The ground-state spin of Fe₁₁ as a ring of 11 with second-neighbour bonds

All 11 sites are Fe³⁺ (s = 5/2). H = Σ J Sᵢ·Sⱼ over 22 bonds (model values, cm⁻¹):
J = 20 on 1–3, 1–10, 2–4, 2–11, 3–5, 4–6, 5–7, 6–8, 7–9, 8–10, 9–11
J = 10 on 1–2, 1–11, 2–3, 3–4, 4–5, 5–6, 6–7, 7–8, 8–9, 9–10, 10–11
Without diagonalizing, which total spin from 1/2 to 55/2 has the least energy E(S)? M is the total Sᶻ.

Bounds are rounded outwards (lower ones down, upper ones up). Differences and the percentage come from the printed bounds.

Lieb–Mattis fails on the loop 1–2–3–1, with its 3 antiferromagnetic bonds. A best collinear state turns 2, 3, 6, 7, 10 down and frustrates 1–11, 2–3, 4–5, 6–7, 8–9, 9–11, for an energy −2062.5 + 2×437.5 = −1187.5 and |M| = 5/2.

S(A) sums the spins on the sites A, and a ⊗ b → c gives the sizes of two spins and of their sum. In a coupled state Sᵢ acts as gᵢS(A) (projection theorem), with g = 1 at first. Joining A to B adds the energy K times the product S(A)·S(B), where K = Σ J gᵢgⱼ over the bonds between them:
  Align S(1,8) to 5: g = 1/2.
  Align S(2,6) to 5: g = 1/2.
  Align S(3,7) to 5: g = 1/2.
  S₉ with S₁₁, 5/2 ⊗ 5/2 → 2: product (6 − 8.75 − 8.75)/2 = −5.75, K = 20, energy −115; g scales by 1/2 and 1/2.
  S(1,8) with S(9,11), 5 ⊗ 2 → 7: product (56 − 30 − 6)/2 = 10, K = 2×10×(1/2)×(1/2) = 5, energy 50; g scales by (30 + 10)/56 = 5/7 and 2/7.
  S(3,7) with S₅, 5 ⊗ 5/2 → 5/2: product (8.75 − 30 − 8.75)/2 = −15, K = 2×20×(1/2) = 20, energy −300; g scales by (30 − 15)/8.75 = 12/7 and −5/7.
  S(2,6) with S₄, 5 ⊗ 5/2 → 5/2: product (8.75 − 30 − 8.75)/2 = −15, K = 2×20×(1/2) = 20, energy −300; g scales by (30 − 15)/8.75 = 12/7 and −5/7.
  S(2,4,6) with S(3,5,7), 5/2 ⊗ 5/2 → 5: product (30 − 8.75 − 8.75)/2 = 6.25, K = 2×10×(6/7)×(6/7) + 2×10×(−5/7)×(6/7) + 10×(−5/7)×(−5/7) = 370/49, energy 4625/98; g scales by 1/2 and 1/2.
  S(2…7) with S₁₀, 5 ⊗ 5/2 → 15/2: product (63.75 − 30 − 8.75)/2 = 12.5, K = 0, energy 0; g scales by (30 + 12.5)/63.75 = 2/3 and 1/3.
  S(1,8,9,11) with S(2…7,10), 7 ⊗ 15/2 → 1/2: product (0.75 − 56 − 63.75)/2 = −59.5, K = 2×10×(2/7)×(5/14) + 2×20×(2/7)×(5/14) + 2×20×(1/3)×(5/14) + 2×20×(1/7)×(2/7) + 2×10×(1/7)×(1/3) = 660/49, energy −5610/7.
So min E ≤ −115 + 50 − 2×300 + 4625/98 − 5610/7 < −1419.2, with S = 1/2. A matrix-product state certifies E(1/2) ≤ −1637.3. Any sector with a lower bound above that is out.

Split H − 97.5M into solvable pieces and their symmetry images, whose minima add up to a lower bound. M′ is a piece's own M:
  15 S₁·S₃ − 30M′ is least at 5/2 ⊗ 5/2 → 1: 15×(−7.75) − 30×1 = −146.25; likewise S₁·S₁₀, S₂·S₄, S₂·S₁₁, S₃·S₅, S₄·S₆, S₅·S₇, S₆·S₈, S₇·S₉, S₈·S₁₀ and S₉·S₁₁
  2.5 S(1,2,3)² − 12.5M′ is least at spin 3/2: 2.5×3.75 − 12.5×(3/2) = −9.375 [11 images]
Bonds in several pieces get their full J: 2×5 = 10 on 1–2; 15 + 5 = 20 on 1–3 (and bonds equivalent by symmetry). The pieces' fields total 2×30 + 3×12.5 = 97.5 on every site. Subtract the squares' s(s+1) terms, 721.875. The sum is −11×146.25 − 11×9.375 − 721.875 = −2433.75, so at M = S, E(S) ≥ −2433.75 + 97.5S. That reaches −1637.3 at S ≈ 8.17, and excludes S ≥ 17/2.

A moment bound minimizes ⟨H⟩ requiring only ⟨O†O⟩ ≥ 0 for spin polynomials O of a given degree (at degree 3, scalars and vectors on connected sites), and that S² acts as S(S+1) in the moments used. Optimality adds two facts about a sector's lowest state: ⟨[H, Sᵢ·Sⱼ×Sₖ]⟩ = 0, and ⟨[O, [H, O]]⟩ ≥ 0 for O = Σ c Sᵢ·Sⱼ. Certified bounds on E(S) (costs are for S = 1/2), with a dash where one wasn't run:
S | multiplets | degree 1 (5 moments, <0.1 s) ≥ | degree 2 (95, 0.1 s) ≥ | + optimality (95, 0.2 s) ≥ | + degree 3 (650, 2 s) ≥ | trial ≤
1/2 | 727,650 | −1980.6 | −1654.6 | −1651.9 | −1640.9 | −1637.3
3/2 | 1,394,855 | −1966.8 | −1641.3 | −1638.4 | −1627.4 | −1619.0
5/2 | 1,949,156 | −1943.8 | −1618.6 | – | – | –
7/2 | 2,352,680 | −1911.6 | −1586.4 | – | – | –
9/2 | 2,586,220 | −1870.2 | −1544.5 | – | – | –
11/2 | 2,650,165 | −1819.6 | −1492.7 | – | – | –
13/2 | 2,562,406 | −1759.7 | −1431.2 | – | – | –
15/2 | 2,353,890 | −1690.7 | −1360.0 | – | – | –
The spins not listed are already excluded.

Degree 1 removes none; degree 2 removes S = 5/2 to 15/2; optimality removes none; degree 3 removes S = 3/2. E(1/2) is enclosed to 3.6 cm⁻¹ (0.22% of 1637.3). So the ground state has S = 1/2, and not the collinear 5/2. The lowest level of another spin lies between −1627.4 + 1637.3 = 9.9 and −1619 + 1640.9 = 21.9 cm⁻¹ higher.

Uncertified, symmetrized ⟨Sᵢ·Sⱼ⟩ at S = 1/2 in the last relaxation (trial state in brackets), for one bond of each symmetry class: −0.95 (−0.95) on 1–2, −6.98 (−6.97) on 1–3.